Choosing operators to bound an observable: 4 electrons in 4 orbitals of sulfine with its H4–C–S–O dihedral at 100°

Sulfine (CH₂OS, SMILES C=S=O), turned about its C–S bond so that the dihedral H4–C–S–O is 100° (from 180°). Bond lengths in Å: C–S 1.63; S–O 1.46; C–H4 1.07. We keep 4 electrons in 4 localized RHF/6-31G orbitals, and freeze the other 28. Filled in the mean field: 1 = σ(C–H4), 2 = π(C–S). Empty: 3 = π*(C–S–O), 4 = σ*(C–H4).

Let a_p and b_p remove an up and a down electron from orbital p, and E_pq = a_p†a_q + b_p†b_q. Then H = Σ h_pq E_pq + ½ Σ (pq|rs) (E_pq E_rs − δ_qr E_ps) is defined by these rounded integrals, with h_pq = h_qp and (pq|rs) = (qp|rs) = (rs|pq). Any others are set to zero. That can drop small repulsion integrals, apart from their mean field, which we add to h. With that and the rounding, this H is only a model of the active space. Energies are in millihartree.
h11 = −2119, h22 = −1540, h33 = −1259, h44 = −1201, h12 = −61, h13 = −19, h14 = −122, h23 = −217, h24 = −6, h34 = 45
(11|11) = 690, (11|22) = 358, (11|33) = 348, (11|44) = 639, (22|22) = 400, (22|33) = 382, (22|44) = 346, (33|33) = 403, (33|44) = 337, (44|44) = 646
(12|12) = 21, (13|13) = 22, (14|14) = 156, (23|23) = 107, (24|24) = 12, (34|34) = 15
(11|12) = 7, (11|13) = 15, (11|14) = 8, (11|23) = 112, (11|24) = −4, (11|34) = 13, (22|12) = 2, (22|13) = 2, (22|14) = 63, (22|23) = 13, (22|24) = 6, (22|34) = 8, (33|12) = 2, (33|13) = 4, (33|14) = 67, (33|23) = 14, (33|24) = 5, (33|34) = 6, (44|12) = 9, (44|13) = 14, (44|14) = −23, (44|23) = 106, (44|24) = −2, (44|34) = 15
(12|13) = 20, (12|14) = −9, (12|24) = 12, (12|34) = 14, (13|14) = −4, (13|23) = 3, (13|24) = 12, (13|34) = 15, (14|23) = 36, (14|24) = 3, (14|34) = 4, (23|34) = 7, (24|34) = 12

E₀ is the lowest energy of this finite-basis H for 4 electrons with total spin 0. ⟨H⟩ is linear in the moments γ_pq = ⟨E_pq⟩ and Γ(pq|rs) = ⟨E_pq E_rs⟩ − δ_qr γ_ps, the spin-free one- and two-electron reduced density matrices (RDMs). As H is real, we can take the state to be real, with γ_pq = γ_qp and Γ(pq|rs) = Γ(rs|pq) = Γ(qp|sr). Minimizing ⟨H⟩ over all values of the moments that meet a chosen set of necessary conditions is a semidefinite program, and gives a lower bound (the variational 2-RDM method, or bootstrap).

Our operators are the excitations E_pq, the triplet excitations M_pq = √6 b_p†a_q, the singlet pairs S_pq = b_q a_p + b_p a_q, the triplet pairs T_pq = √6 a_q a_p, the hole pairs S† and T†, and c_p = √2 a_p and c†. The square roots only clear fractions. Averaging a state over all directions of its spin leaves γ and Γ unchanged, so we always do so, for trial states too. Then γ and Γ determine the averages of our operators' products. Normal ordering gives
⟨E_pq†E_rs⟩ = δ_pr γ_qs + Γ(qp|rs)
⟨S_pq†S_rs⟩ = Γ(pr|qs) + Γ(ps|qr)
⟨T_pq†T_rs⟩ = Γ(pr|qs) − Γ(ps|qr)
For holes, add 2δ_pq w_rs + 2δ_rs w_pq − δ_ps w_rq − δ_rq w_ps to each Γ(pq|rs), where w = δ − γ.

The N-representability conditions that we impose are:
- Sum rules, two for the number of electrons and one for the total spin: Σ γ_pp = 4, Σ_r Γ(pq|rr) = 3γ_pq and Σ_r Γ(pr|rq) = 0.
- Box bounds: 0 ≤ γ_pp ≤ 2, 0 ≤ Γ(pp|qq) ≤ 4, and any other γ is within ±1 and Γ within ±2.
- ⟨A†A⟩ ≥ 0 for each single operator A above.
- The square O†O has ⟨O†O⟩ ≥ 0 for every real combination O of the operators in a chosen basis, so that their moment matrix ⟨A†B⟩ is positive semidefinite. It has a block for each type of operator, and the constant 1 counts as type E. Complete blocks give the P (S, T), Q (S†, T†) and G (E, M) conditions.

This H is small enough to diagonalize, so we do that first. To make a trial state, we take the main kets of the exact lowest state, and optimize and round their amplitudes. This trial state, which we don't normalize, gives an upper bound. In its kets, pq creates the singlet pair a_p†b_q† + a_q†b_p†, and pp creates a_p†b_p†.
ψ = 200|11 22⟩ − 40|11 33⟩ − 18|22 44⟩ + 4|11 34⟩ + 4|12 34⟩ + 4|33 44⟩ − 3|12 33⟩ − 3|22 33⟩ + 2|22 34⟩ − |14 23⟩
Its energy is U ≈ −4876.262, and its correlation energy, counted from its first ket, is 38. The orbitals hold 1.98, 1.92, 0.08 and 0.02 electrons. By the gap we mean U minus the lower bound, and by a gain or loss a rise or fall of the lower bound. We also solve with complete blocks beforehand, and use that bound and E₀ to judge our progress and decide when to stop.

We want to bound X = γ22 in the lowest state with this number and spin. It is the number of electrons in orbital 2, and is 1.919 in ψ. That lowest state has ⟨H⟩ ≤ U, so we add that to the conditions, and find the least and the greatest X that they allow. We start from the 48 operators that come nearest to annihilating ψ, add 4 by a greedy search for the energy's bound, and drop 20 that add little to it. That gives this basis:
Block E: E12, E14, E21, E23, E33, E34, E41, E43, E44
Block M: all but M22, M41 and M42
Block S†: all but S13†, S24†, S33† and S34†
Block T†: all but T24† and T34†

We first find the interval that complete blocks allow, so that we can stop if ours gets nearly as narrow. At each step we look for single operators or groups of up to three that would rule out the solution at either end, and shortlist them by cheap estimates that use ψ. We try each candidate by solving for both ends again, and keep the one that narrows the interval most per operator. Those that we show or work through are picked afterwards: the winner, the best for each end and for the energy, and a sample that favours the better ones. We give each with the lowest eigenvalue that its block would have at each end's solution, and with what it would gain for the energy's own lower bound. The ends are rounded outwards, and their rises and falls follow from the rounded ends. Choices are made before rounding, and ties or very near ties are broken arbitrarily. Gains, losses and computed bounds follow from the rounded gaps, so a very small gain or loss shows as zero. Moments, matrix entries, weights and other diagnostics are each rounded from unrounded values, so they can disagree in the last digits, or show as zero when small. Numbers are computed in floating point unless they are called proved. Proved bounds are also rounded outwards, and the proof rounds U up. By the minimizer we mean the optimal moments, taken near their analytic centre if they aren't unique.

Step 1. Now 1.629 ≤ X ≤ 1.992, and the gap is 22.03. We try 23 candidates, and show 7.
The solution with the least X has Γ(14|23) = −0.38 (−0.06 in ψ; coefficient 72 in ⟨H⟩, counting every term with this moment), Γ(23|23) = −0.76 (−0.38 in ψ; coefficient 107 in ⟨H⟩), γ22 = 1.63, γ33 = 0.37, γ44 = 0.06, Γ(14|32) = 0.01, Γ(14|41) = −0.01 and Γ(23|32) = 0.00. For O = E14 + 0.8 E23 + 0.6 E32,
⟨O†O⟩ = [γ44 + Γ(14|41)] + 0.64[γ33 + Γ(23|32)] + 0.36[γ22 + Γ(23|32)] + 1.6Γ(14|32) + 1.2Γ(14|23) + 0.96Γ(23|23) = 0.05 + 0.24 + 0.59 + 0.02 − 0.46 − 0.73 = −0.29, against 0.35 in ψ.
add | eigenvalue at the least X | at the greatest | rise of the least X | fall of the greatest | gain for the energy
1 | −0.00069 | −0.00038 | 0.000 | 0.000 | 0.01
E24 | −0.00083 | −0.0054 | 0.000 | 0.001 | 0.01
E32 | −0.23 | −0.014 | 0.065 | 0.003 | 6.79
M41 | −0.086 | −0.074 | 0.009 | 0.003 | 0.67
M42 | −0.64 | −0.019 | 0.037 | 0.001 | 2.42
S22, S44 | −0.31 | 0.010 | 0.009 | 0.000 | 0.16
S34† | −0.081 | −0.038 | 0.009 | 0.002 | 0.53
We keep E32, which moves an electron from π(C–S) to π*(C–S–O).

Step 2. Now 1.694 ≤ X ≤ 1.989, and the gap is 15.24. We try 20 candidates, and show 8.
The solution with the least X has Γ(23|23) = −0.7047 (−0.38 in ψ; coefficient 107 in ⟨H⟩), γ22 = 1.694, γ33 = 0.3061, Γ(23|24) = 0.127, Γ(23|32) = −0.0052, Γ(23|42) = 0.011 and Γ(24|42) = −0.03. For O = E23 + 0.4 E32 − 0.08 E42,
⟨O†O⟩ = [γ33 + Γ(23|32)] + 0.16[γ22 + Γ(23|32)] + 0.0064[γ22 + Γ(24|42)] + 0.8Γ(23|23) − 0.16Γ(23|24) − 0.064Γ(23|42) = 0.3009 + 0.2702 + 0.0106 − 0.5638 − 0.0203 − 0.0007 = −0.0031, against 0.086 in ψ.
add | at the least | at the greatest | rise | fall | energy
E42 | −0.0076 | −0.00079 | 0.003 | 0.000 | 0.17
M41 | −0.17 | −0.11 | 0.028 | 0.006 | 3.21
M42 | −0.48 | −0.019 | 0.028 | 0.001 | 1.98
S11, S33, S44 | −0.051 | −0.045 | 0.030 | 0.006 | 3.76
S13† | −0.021 | −0.0028 | 0.007 | 0.000 | 0.60
S24† | −0.012 | −0.00036 | 0.005 | 0.000 | 0.48
S33† | −0.27 | −0.026 | 0.027 | 0.003 | 2.08
S34† | −0.13 | −0.055 | 0.016 | 0.003 | 2.01
We keep M41, which moves an electron from σ(C–H4) to σ*(C–H4) and flips its spin.

Step 3. Now 1.722 ≤ X ≤ 1.983, and the gap is 12.03. We try 20 candidates, and show 10.
The solution with the least X has Γ(24|24) = −0.53 (0.00 in ψ; coefficient 12 in ⟨H⟩), Γ(23|23) = −0.68 (−0.38 in ψ; coefficient 107 in ⟨H⟩), Γ(22|22) = 1.72 (1.92 in ψ), γ22 = 1.723, γ33 = 0.28, γ44 = 0.04, Γ(33|33) = 0.25, Γ(34|34) = 0.00 and Γ(44|44) = 0.01. For O = S22† + 0.4 S33† + 0.3 S44†,
⟨O†O⟩ = [4 − 4γ22 + 2Γ(22|22)] + 0.16[4 − 4γ33 + 2Γ(33|33)] + 0.09[4 − 4γ44 + 2Γ(44|44)] + 1.6Γ(23|23) + 1.2Γ(24|24) + 0.48Γ(34|34) = 0.55 + 0.54 + 0.35 − 1.09 − 0.64 + 0.00 = −0.29, against 0.51 in ψ.
add | at the least | at the greatest | rise | fall | energy
1 | −0.000048 | −0.0010 | 0.000 | 0.000 | 0.00
E11, E22 | −0.044 | −0.017 | 0.046 | 0.007 | 4.26
E13 | −0.0036 | −0.00074 | 0.001 | 0.000 | 0.04
E22 | −0.00017 | −0.0010 | 0.000 | 0.000 | 0.01
E31 | −0.0022 | −0.00044 | 0.002 | 0.000 | 0.20
E42 | −0.0084 | −0.00012 | 0.004 | 0.000 | 0.22
M42 | −0.48 | −0.019 | 0.033 | 0.001 | 2.21
S13† | −0.010 | −0.00073 | 0.003 | 0.000 | 0.12
S24† | −0.013 | −0.000055 | 0.005 | 0.000 | 0.32
S33† | −0.27 | −0.035 | 0.038 | 0.003 | 2.88
We keep S33†, which puts a singlet pair into π*(C–S–O).

Step 4. Now 1.760 ≤ X ≤ 1.980, and the gap is 9.15. We try 19 candidates, and show 6.
The solution with the least X has Γ(24|24) = −0.11 (0.00 in ψ; coefficient 12 in ⟨H⟩), Γ(14|14) = −0.26 (−0.18 in ψ; coefficient 156 in ⟨H⟩), Γ(11|11) = 1.95, Γ(12|12) = 0.01, Γ(22|22) = 1.76 and Γ(44|44) = 0.016. For O = S44 + 0.1 S11 + 0.1 S22,
⟨O†O⟩ = 2Γ(44|44) + 0.02Γ(11|11) + 0.02Γ(22|22) + 0.4Γ(14|14) + 0.4Γ(24|24) + 0.04Γ(12|12) = 0.032 + 0.039 + 0.035 − 0.104 − 0.044 + 0.000 = −0.042, against 0.039 in ψ.
add | at the least | at the greatest | rise | fall | energy
E11, E22 | −0.044 | −0.022 | 0.071 | 0.013 | 5.46
E31 | −0.00076 | −0.00022 | 0.001 | 0.000 | 0.07
S11, S22, S44 | −0.051 | −0.032 | 0.033 | 0.008 | 3.11
S11, S44 | −0.037 | −0.030 | 0.028 | 0.008 | 2.90
S24† | −0.0069 | −0.00034 | 0.002 | 0.000 | 0.24
T24† | −0.037 | −0.0041 | 0.017 | 0.000 | 0.99
We keep E11 and E22.

Step 5. Now 1.8318 ≤ X ≤ 1.9664, and the gap is 3.69. We try 17 candidates, and show 8.
The solution with the greatest X has γ33 = 0.04 (0.08 in ψ). For A = E13, B = E24 and C = E31,
⟨A†A⟩ = γ33 + Γ(13|31) = 0.0032
⟨A†B⟩ = Γ(13|42) = −0.00041, ⟨B†B⟩ = γ44 + Γ(24|42) = 0.0013
⟨A†C⟩ = Γ(13|13) = −0.074, ⟨B†C⟩ = Γ(13|24) = −0.024, ⟨C†C⟩ = γ11 + Γ(13|31) = 1.95
So O = A + 0.8B + 0.05C has ⟨O†O⟩ = −0.0011, against 0.0047 in ψ.
add | at the least | at the greatest | rise | fall | energy
E13, E24, E31 | −0.0085 | −0.0046 | 0.0064 | 0.0023 | 0.41
E31 | −0.00083 | −0.00035 | 0.0018 | 0.0004 | 0.10
E42 | −0.0029 | −0.00039 | 0.0033 | 0.0002 | 0.13
M42 | −0.031 | −0.010 | 0.0099 | 0.0017 | 0.50
S11, S33, S44 | −0.0074 | −0.015 | 0.0023 | 0.0025 | 0.29
S13† | −0.0010 | −0.00029 | 0.0005 | 0.0001 | 0.03
S24† | −0.0014 | −0.00018 | 0.0005 | 0.0000 | 0.02
S34† | −0.017 | −0.0039 | 0.0087 | 0.0016 | 0.45
We keep M42, which moves an electron from π(C–S) to σ*(C–H4) and flips its spin.

Step 6. Now 1.8417 ≤ X ≤ 1.9647, and the gap is 3.19. We try 14 candidates, and show 9.
The solution with the least X has Γ(23|23) = −0.53 (−0.38 in ψ; coefficient 107 in ⟨H⟩). For A = E23, B = E24, C = E32 and D = E41,
⟨A†A⟩ = γ33 + Γ(23|32) = 0.1573
⟨A†B⟩ = γ34 + Γ(23|42) = −0.02201, ⟨B†B⟩ = γ44 + Γ(24|42) = 0.0083
⟨A†C⟩ = Γ(23|23) = −0.5275, ⟨B†C⟩ = Γ(23|24) = 0.0544, ⟨C†C⟩ = γ22 + Γ(23|32) = 1.840
⟨A†D⟩ = Γ(14|23) = −0.071, ⟨B†D⟩ = Γ(14|24) = 0.001, ⟨C†D⟩ = Γ(14|32) = 0.026, ⟨D†D⟩ = γ11 + Γ(14|41) = 1.97
So O = A + 0.8B + 0.26C + 0.03D has ⟨O†O⟩ = −0.0019, against 0.012 in ψ.
add | at the least | at the greatest | rise | fall | energy
E13 | −0.0023 | −0.00072 | 0.0010 | 0.0001 | 0.04
E24 | −0.0053 | −0.0039 | 0.0026 | 0.0007 | 0.17
E42 | −0.00059 | −0.00014 | 0.0005 | 0.0000 | 0.01
S11, S33, S44 | −0.0082 | −0.013 | 0.0025 | 0.0023 | 0.27
S22, S33, S44 | −0.046 | −0.014 | 0.0035 | 0.0010 | 0.20
S13† | −0.00061 | −0.000048 | 0.0002 | 0.0000 | 0.00
T13, T14 | −0.0025 | −0.0014 | 0.0008 | 0.0005 | 0.10
T24† | −0.0029 | −0.0014 | 0.0014 | 0.0007 | 0.14
T34† | −0.00012 | 0 | 0.0000 | 0.0000 | 0.00
We keep E24, which moves an electron from σ*(C–H4) to π(C–S).

Step 7. Now 1.8443 ≤ X ≤ 1.9640, and the gap is 3.02. We try 13 candidates, and show 4.
The solution with the greatest X has Γ(34|34) = −0.008 (0.003 in ψ; coefficient 15 in ⟨H⟩), Γ(33|33) = 0.034 (0.08 in ψ), Γ(13|13) = −0.07 (−0.03 in ψ; coefficient 22 in ⟨H⟩), Γ(11|11) = 1.98, Γ(14|14) = −0.186 and Γ(44|44) = 0.016. For O = S44 + 0.4 S33 + 0.1 S11,
⟨O†O⟩ = 2Γ(44|44) + 0.32Γ(33|33) + 0.02Γ(11|11) + 1.6Γ(34|34) + 0.4Γ(14|14) + 0.16Γ(13|13) = 0.0320 + 0.0109 + 0.0396 − 0.0128 − 0.0744 − 0.0112 = −0.0159, against 0.025 in ψ.
add | at the least | at the greatest | rise | fall | energy
E13 | −0.0042 | −0.0025 | 0.0024 | 0.0006 | 0.13
S11, S33, S44 | −0.0084 | −0.014 | 0.0030 | 0.0027 | 0.31
S11, S44 | −0.0024 | −0.0031 | 0.0008 | 0.0007 | 0.09
S22, S33, S44 | −0.047 | −0.015 | 0.0041 | 0.0012 | 0.23
We keep E13, which moves an electron from π*(C–S–O) to σ(C–H4).

Step 8. Now 1.8467 ≤ X ≤ 1.9634, and the gap is 2.892. We try 11 candidates, and show 8.
The solution with the least X has Γ(34|34) = −0.017 (0.003 in ψ; coefficient 15 in ⟨H⟩), Γ(14|14) = −0.191 (−0.179 in ψ; coefficient 156 in ⟨H⟩), Γ(11|11) = 1.97, Γ(13|13) = −0.07, Γ(33|33) = 0.15 and Γ(44|44) = 0.0172. For O = S44 + 0.2 S33 + 0.1 S11,
⟨O†O⟩ = 2Γ(44|44) + 0.08Γ(33|33) + 0.02Γ(11|11) + 0.8Γ(34|34) + 0.4Γ(14|14) + 0.08Γ(13|13) = 0.0344 + 0.0120 + 0.0394 − 0.0136 − 0.0764 − 0.0056 = −0.0098, against 0.0064 in ψ.
add | at the least | at the greatest | rise | fall | energy
E31 | −0.00071 | −0.0013 | 0.0014 | 0.0007 | 0.096
S11, S33, S44 | −0.010 | −0.016 | 0.0037 | 0.0034 | 0.364
S11, S44 | −0.0026 | −0.0031 | 0.0009 | 0.0009 | 0.098
S22, S33, S44 | −0.051 | −0.017 | 0.0045 | 0.0016 | 0.266
S24† | −0.0012 | −0.00028 | 0.0008 | 0.0001 | 0.046
S34† | −0.0044 | −0.0017 | 0.0020 | 0.0005 | 0.123
T24† | −0.0029 | −0.0010 | 0.0015 | 0.0007 | 0.124
T34† | −0.00031 | −0.000005 | 0.0001 | 0.0000 | 0.003
We keep S34†, which puts a singlet pair into π*(C–S–O) and σ*(C–H4).

Step 9. Now 1.8487 ≤ X ≤ 1.9629, and the gap is 2.769. We try 11 candidates, and show 8.
The solution with the least X has γ33 = 0.15 (0.08 in ψ). For A = T23† and B = T24†,
⟨A†A⟩ = 6 − 3γ22 − 3γ33 + Γ(22|33) − Γ(23|32) = 0.0048
⟨A†B⟩ = −3γ34 + Γ(22|34) − Γ(23|42) = 0.055, ⟨B†B⟩ = 6 − 3γ22 − 3γ44 + Γ(22|44) − Γ(24|42) = 0.43
So O = A − 0.1B has ⟨O†O⟩ = −0.0019, against 0.0020 in ψ.
add | at the least | at the greatest | rise | fall | energy
E31 | −0.0011 | −0.0011 | 0.0018 | 0.0007 | 0.105
E42 | −0.00025 | −0.00047 | 0.0003 | 0.0002 | 0.012
S11, S33, S44 | −0.0085 | −0.016 | 0.0030 | 0.0033 | 0.322
S22, S33, S44 | −0.039 | −0.018 | 0.0040 | 0.0022 | 0.259
S13† | −0.00057 | −0.00021 | 0.0002 | 0.0001 | 0.009
S24† | −0.00068 | −0.00016 | 0.0004 | 0.0001 | 0.019
T24† | −0.0025 | −0.00091 | 0.0013 | 0.0007 | 0.102
T34† | −0.00018 | −0.000004 | 0.0001 | 0.0000 | 0.001
We keep E31, which moves an electron from σ(C–H4) to π*(C–S–O).

Step 10. Now 1.8505 ≤ X ≤ 1.9622, and the gap is 2.664. We try 9 candidates, and show 6.
The solution with the least X has Γ(23|23) = −0.514 (−0.38 in ψ; coefficient 107 in ⟨H⟩), Γ(34|34) = −0.016 (0.003 in ψ; coefficient 15 in ⟨H⟩), Γ(22|22) = 1.85, Γ(24|24) = −0.047, Γ(33|33) = 0.146 and Γ(44|44) = 0.018. For O = S33 + 0.8 S44 + 0.3 S22,
⟨O†O⟩ = 2Γ(33|33) + 1.28Γ(44|44) + 0.18Γ(22|22) + 3.2Γ(34|34) + 1.2Γ(23|23) + 0.96Γ(24|24) = 0.292 + 0.023 + 0.333 − 0.051 − 0.617 − 0.045 = −0.065, against 0.069 in ψ.
add | at the least | at the greatest | rise | fall | energy
S11, S33, S44 | −0.0077 | −0.016 | 0.0025 | 0.0032 | 0.303
S11, S44 | −0.0011 | −0.0031 | 0.0002 | 0.0007 | 0.048
S22, S33, S44 | −0.037 | −0.018 | 0.0040 | 0.0021 | 0.258
S13† | −0.00033 | −0.000068 | 0.0002 | 0.0000 | 0.005
S24† | −0.00071 | −0.00017 | 0.0004 | 0.0001 | 0.019
T24† | −0.0024 | −0.0011 | 0.0012 | 0.0007 | 0.099
We keep S22, S33 and S44.

Step 11. Now 1.8545 ≤ X ≤ 1.9601, and the gap is 2.406. We try 13 candidates, and show 7.
The solution with the least X has Γ(23|23) = −0.509 (−0.38 in ψ; coefficient 107 in ⟨H⟩), Γ(11|11) = 1.97, Γ(12|12) = 0.02, Γ(13|13) = −0.070, Γ(14|14) = −0.190, Γ(22|22) = 1.85, Γ(24|24) = −0.014, Γ(33|33) = 0.144, Γ(34|34) = −0.0045 and Γ(44|44) = 0.018. For O = S44 + 0.9 S33 + 0.3 S22 + 0.12 S11,
⟨O†O⟩ = 2Γ(44|44) + 1.62Γ(33|33) + 0.18Γ(22|22) + 0.0288Γ(11|11) + 3.6Γ(34|34) + 1.2Γ(24|24) + 0.48Γ(14|14) + 1.08Γ(23|23) + 0.432Γ(13|13) + 0.144Γ(12|12) = 0.659 (diagonal) − 0.701 (cross terms) = −0.042, against 0.058 in ψ.
add | at the least | at the greatest | rise | fall | energy
E42 | −0.0011 | −0.0010 | 0.0008 | 0.0007 | 0.071
S11 | −0.026 | −0.022 | 0.0061 | 0.0041 | 0.453
S12 | −0.0031 | −0.00092 | 0.0008 | 0.0003 | 0.043
S23 | −0.0089 | −0.0011 | 0.0011 | 0.0002 | 0.056
S34 | −0.0047 | −0.0019 | 0.0013 | 0.0004 | 0.070
S24† | −0.0011 | −0.00034 | 0.0008 | 0.0002 | 0.047
T13, T14 | −0.0028 | −0.0018 | 0.0023 | 0.0011 | 0.193
We keep S11, which takes a singlet pair from σ(C–H4).

Step 12. Now 1.8606 ≤ X ≤ 1.9560, and the gap is 1.953. We try 12 candidates, and show 5.
The solution with the least X has γ33 = 0.14 (0.08 in ψ). For A = T23† and B = T24†,
⟨A†A⟩ = 6 − 3γ22 − 3γ33 + Γ(22|33) − Γ(23|32) = 0.0039
⟨A†B⟩ = −3γ34 + Γ(22|34) − Γ(23|42) = 0.048, ⟨B†B⟩ = 6 − 3γ22 − 3γ44 + Γ(22|44) − Γ(24|42) = 0.40
So O = A − 0.1B has ⟨O†O⟩ = −0.0017, against 0.0020 in ψ.
add | at the least | at the greatest | rise | fall | energy
S24 | −0.000088 | −0.000018 | 0.0000 | 0.0000 | 0.001
S34 | −0.0018 | −0.0010 | 0.0007 | 0.0003 | 0.044
S24† | −0.00077 | −0.00013 | 0.0007 | 0.0001 | 0.027
T13, T14 | −0.0020 | −0.0011 | 0.0016 | 0.0007 | 0.120
T24† | −0.0021 | −0.0012 | 0.0021 | 0.0010 | 0.148
We keep T24†, which puts a triplet pair into π(C–S) and σ*(C–H4).

We have added 15 operators. We stop here, because little is left to gain in this way. A greedy search for the energy's bound, in which we allow larger groups, would have added E11, E13, E22, E24, E31, E32, E42, M41, M42, S11, S22, S33, S34, S44 and S33† instead.
basis | least X | greatest X | energy's gap
chosen for X | 1.862 | 1.955 | 1.805
chosen for the energy | 1.861 | 1.956 | 1.869
complete | 1.867 | 1.954 | 1.573

For a proof, we bound H + fX from below with our basis, where 1/|f| is about the multiplier of the energy condition at each end. The certificates, rounded to rational numbers and verified in exact arithmetic, prove that in every state with this number and spin:
⟨H⟩ + 62X ≥ −4760.78, so ⟨H⟩ ≤ −4876.26 gives X ≥ 1.862.
⟨H⟩ − 110X ≥ −5091.31, so ⟨H⟩ ≤ −4876.26 gives X ≤ 1.955.
So we have proved 1.862 ≤ X ≤ 1.955 in the lowest state of this H with this number and spin. The exact state from our earlier diagonalization has X ≈ 1.918.